Extended Bose–Hubbard model on the face-centred cubic lattice at filling 1

Each site of the infinite face-centred cubic lattice holds any number of bosons, n = b†b. A site has 12 neighbours.
H = −Σ_⟨ij⟩ K_ij + 0.2 Σ_⟨ij⟩ n_i n_j + Σ u_i, with K_ij = b_i†b_j + h.c. and u = 5n(n − 1).
Bound e, the lowest energy per site at mean density ⟨n⟩ = 1.

Bounds and percentage ranges are rounded outwards (lower ends down, upper ends up). Gaps and other percentages come from the printed numbers.

Anderson's bound writes H as a sum of overlapping cluster Hamiltonians h, each at least its lowest level. A chemical potential handles the density: replacing u by v = u + 0.1n shifts e by 0.1. Each h conserves N = Σ n, so small N can be diagonalized (levels at or near the minimum are rounded down, to certified floors). For the tail of large N, h is bounded by a sum of one-site floors, since ±K_ij ≤ n_i + n_j, and n_i n_j ≥ 0.
A bond has h = −K₁₂ + 0.2n₁n₂ + (1/12)(v₁ + v₂). On |1, 1⟩, |2, 0⟩ (symmetrized) it is [13/60, −2; −2, 0.85]. For N = 0…5 the lowest levels are 0, −0.992, −1.4916, −1.489, −0.98, 0.038. For whole n the floor is (5/12)n² − (169/120)n ≥ 0.7n − 2.575 on each end, so h ≥ 0.7N − 5.15, which is at least −0.95 from N = 6 on. So e ≥ −0.1 + 6 × (−1.4916) ≥ −9.050.

Trial states bound e from above. The best Gutzwiller product of one-site states that was found has probabilities P(0), P(1), … ≈ 0.275, 0.487, 0.204, 0.032, 0.002, <0.001, … with |⟨b⟩| = 0.97. From its unrounded amplitudes, on-site energy 3.1462, neighbours' interaction 1.2 and hopping −11.2779 give e ≤ −6.931. Products of clusters of 2 sites, holding 1/12 of the bonds, give −6.936. Those of 3 sites, holding 1/6 of the bonds, give −6.942. Those of 4 sites, holding 1/4 of the bonds, give −6.948.

In the table, a cluster's bonds first have equal weights within a class, each with its share of its ends. Then each u, n, K_ij and n_i n_j gets its own weight. The chemical potential is optimized for every entry. Sectors up to the listed N are certified one by one, on symmetric states, which hold the lowest level by Perron–Frobenius. A 4-clique is four mutually bonded sites, and also counts as two triangles on one bond. Gaps from the reweighted bounds to −6.948 are relative to T = 11.3, the size of the hopping energy in the cluster product.
clusters | sites | N ≤ | states in the largest sector | e ≥ (equal) | e ≥ (reweighted) | gap | seconds
bonds | 2 | 24 | 13 | −9.050 | −9.050 | 19% | 0.08
triangles | 3 | 10 | 14 | −8.257 | −8.257 | 12% | 0.06
4-cliques | 4 | 12 | 34 | −7.897 | −7.897 | 8.4% | 0.07
two triangles on one bond | 4, 4, 4 | 12 | 140 | −7.909 | −7.897 | 8.4% | 0.6

At the optimum the 4-site cluster has N = 4, and P(n) ≈ 0.248, 0.525, 0.206, 0.020, 0.001, <0.001, …, against 0.275, 0.487, 0.204, 0.032, 0.002, <0.001, … in the cluster product. Thus −7.897 ≤ e ≤ −6.948, and the Gutzwiller bound is too high by 0.15% to 8.6% of T.

With the hopping scaled by s, using reweighted 4-cliques:
s | e ≥ | Gutzwiller e ≤ | its largest |⟨b⟩|
1/4 | 0.190 | 0.733 | 0.76
1/2 | −2.261 | −1.509 | 0.92
3/4 | −5.030 | −4.152 | 0.95
5/4 | −10.809 | −9.778 | 0.98
3/2 | −13.746 | −12.664 | 0.98
2 | −19.662 | −18.504 | 0.99
As e is concave in s, the true hopping energy at s = 1 is at least (−19.662 + 6.948)/1 = −12.714 and at most (−6.948 − 0.19)/0.75 < −9.517.